Casimir bounds for spins 5/2 on an octahedron

All 6 sites have spin s = 5/2. H = Σ J Sᵢ·Sⱼ over 12 bonds:
J = 2 on 1–2, 1–5, 2–5
J = 1 on 1–3, 1–4, 2–3, 2–6, 3–4, 3–6, 4–5, 4–6, 5–6
Bound E₀, the lowest of its 46,656 energies, by splitting H into solvable pieces.

Bounds are rounded outwards (lower ones down, upper ones up). Gaps, the slack and its shares come from the printed numbers.

If H is a sum of pieces, E₀ is at least the sum of their lowest eigenvalues. S(A) sums the spins on the sites A, so S(A)² = Σ s(s+1) + 2Σ Sᵢ·Sⱼ. Two such spins of sizes a and b, coupled to c (written a ⊗ b → c), have S(A)·S(B) = [c(c+1) − a(a+1) − b(b+1)]/2. Images are under the 6 symmetries generated by (2 5)(3 4) and (1 2)(4 6).

Minimizing each bond, E₀ ≥ −3×2×(5/2)×(5/2 + 1) − 9×(5/2)×(5/2 + 1) = −131.25. That would need S₁·S(2,3,4,5) = −4×8.75 = −35, below its minimum −27.5.

A star is a site with some of its neighbours. A linear program shares the couplings among stars:
  0.5 S₃·S(1,2,4,6) ≥ −0.5×(5/2)×(10 + 1) = −13.75; likewise S₄·S(1,3,5,6) and S₆·S(2,3,4,5)
  0.5 S₁·S(2,3,5) ≥ −0.5×(5/2)×(15/2 + 1) = −10.625; likewise S₁·S(2,4,5), S₂·S(1,3,5), S₂·S(1,5,6), S₅·S(1,2,4) and S₅·S(1,2,6)
Pairs in several pieces get their full J: 4×0.5 = 2 on 1–2; 2×0.5 = 1 on 1–3, 3–4 (and pairs equivalent by symmetry). So E₀ ≥ −3×13.75 − 6×10.625 = −105. No weights do better: ⟨Sᵢ·Sⱼ⟩ = −7.5 on 1–2, 1–5, 2–5, 3–4, 3–6, 4–6; −6.25 on 1–3, 1–4, 2–3, 2–6, 4–5, 5–6 obeys all such inequalities at this energy. But it makes S(1,2,5)² = 26.25 + 2×(−3×7.5) = −18.75, below its minimum 0.75.

Adding triangles:
  S(1,2,5)² ≥ (1/2)×(3/2) = 0.75
  0.5 S(1,3,4)² ≥ 0.5×(1/2)×(3/2) = 0.375; likewise S(2,3,6)² and S(4,5,6)²
Subtract the squares' s(s+1) terms, 7.5×8.75 = 65.625. So E₀ ≥ 0.75 + 3×0.375 − 65.625 = −63.75. Bicliques such as S(1,6)·S(2,3,4,5) gain nothing.

S(A)², S(B)² and S(A)·S(B) commute, so mixed pieces are solvable too, bonded or not:
  S(1,2,5)·S(3,4,6) + S(1,2,5)² + 0.5 S(3,4,6)² is least at 1/2 ⊗ 1/2 → 0: (−0.75) + 0.75 + 0.5×0.75 = 0.375
  −S₁·S₆ ≥ −(5/2)×(5/2) = −6.25; likewise S₂·S₄ and S₃·S₅
Pairs in several pieces get their full J: 1 − 1 = 0 on 1–6 (and pairs equivalent by symmetry). Subtract the squares' s(s+1) terms, 4.5×8.75 = 39.375. So E₀ ≥ 0.375 − 3×6.25 − 39.375 = −57.75.

Any state's mean energy bounds E₀ from above. A collinear state with 2, 4 down frustrates 1–3, 1–5, 3–6, 5–6 and gives −2×12.5 − 6×6.25 + 3×6.25 + 12.5 = −31.25. In a coupled state Sᵢ acts as gᵢS(A) (projection theorem), with g = 1 at first. Joining A to B adds the energy K times the product S(A)·S(B), where K = Σ J gᵢgⱼ over the bonds between them:
  Align S(1,6) to 5: g = 1/2.
  Align S(2,4) to 5: g = 1/2.
  Align S(3,5) to 5: g = 1/2.
  S(1,6) with S(2,4), 5 ⊗ 5 → 5: product (30 − 30 − 30)/2 = −15, K = 2×(1/2)×(1/2) + 3×1×(1/2)×(1/2) = 1.25, energy −18.75; g scales by 1/2 and 1/2.
  S(1,2,4,6) with S(3,5), 5 ⊗ 5 → 0: product (0 − 30 − 30)/2 = −30, K = 6×1×(1/4)×(1/2) + 2×2×(1/4)×(1/2) = 1.25, energy −37.5.
So E₀ ≤ −18.75 − 37.5 = −56.25, with S = 0.

method | certified E₀ | relative gap to −56.468
12 bonds | ≥ −131.250 | 132%
+ 66 stars | ≥ −105.000 | 86%
+ 8 triangles | ≥ −63.750 | 13%
+ 30 bicliques | ≥ −63.750 | 13%
4 pieces as above | ≥ −57.750 | 2.3%
SDP, ⟨O†O⟩ ≥ 0 for O linear in the spins (4 moments, <0.1 s) | ≥ −65.626 | 16%
SDP, O quadratic (30 moments, <0.1 s) | ≥ −56.579 | 0.20%
collinear | ≤ −31.250 | 45%
coupled | ≤ −56.250 | 0.39%
diagonalization (blocks ≤ 609, 0.5 s) | −56.469 to −56.468 | 0

Uncertified ⟨Sᵢ·Sⱼ⟩, averaged over images, in the ground state (coupled state in brackets): −3.88 (−3.75) on 1–2, −3.59 (−3.75) on 1–3, −3.88 (−3.75) on 3–4. The last split's slack, −56.468 + 57.75 = 1.282, divides among its pieces by how far their means in that state (from unrounded correlations) exceed their minima:
piece | mean | minimum | share with images
S(1,2,5)·S(3,4,6) + S(1,2,5)² + 0.5 S(3,4,6)² | 1.48 | 0.375 | 86%
−S₁·S₆ | −6.192 | −6.25 | 14%

Diagonalization finds S = 0 for the ground state. It puts other total spins, led by 1, above −55.315, so at least 1.153 higher.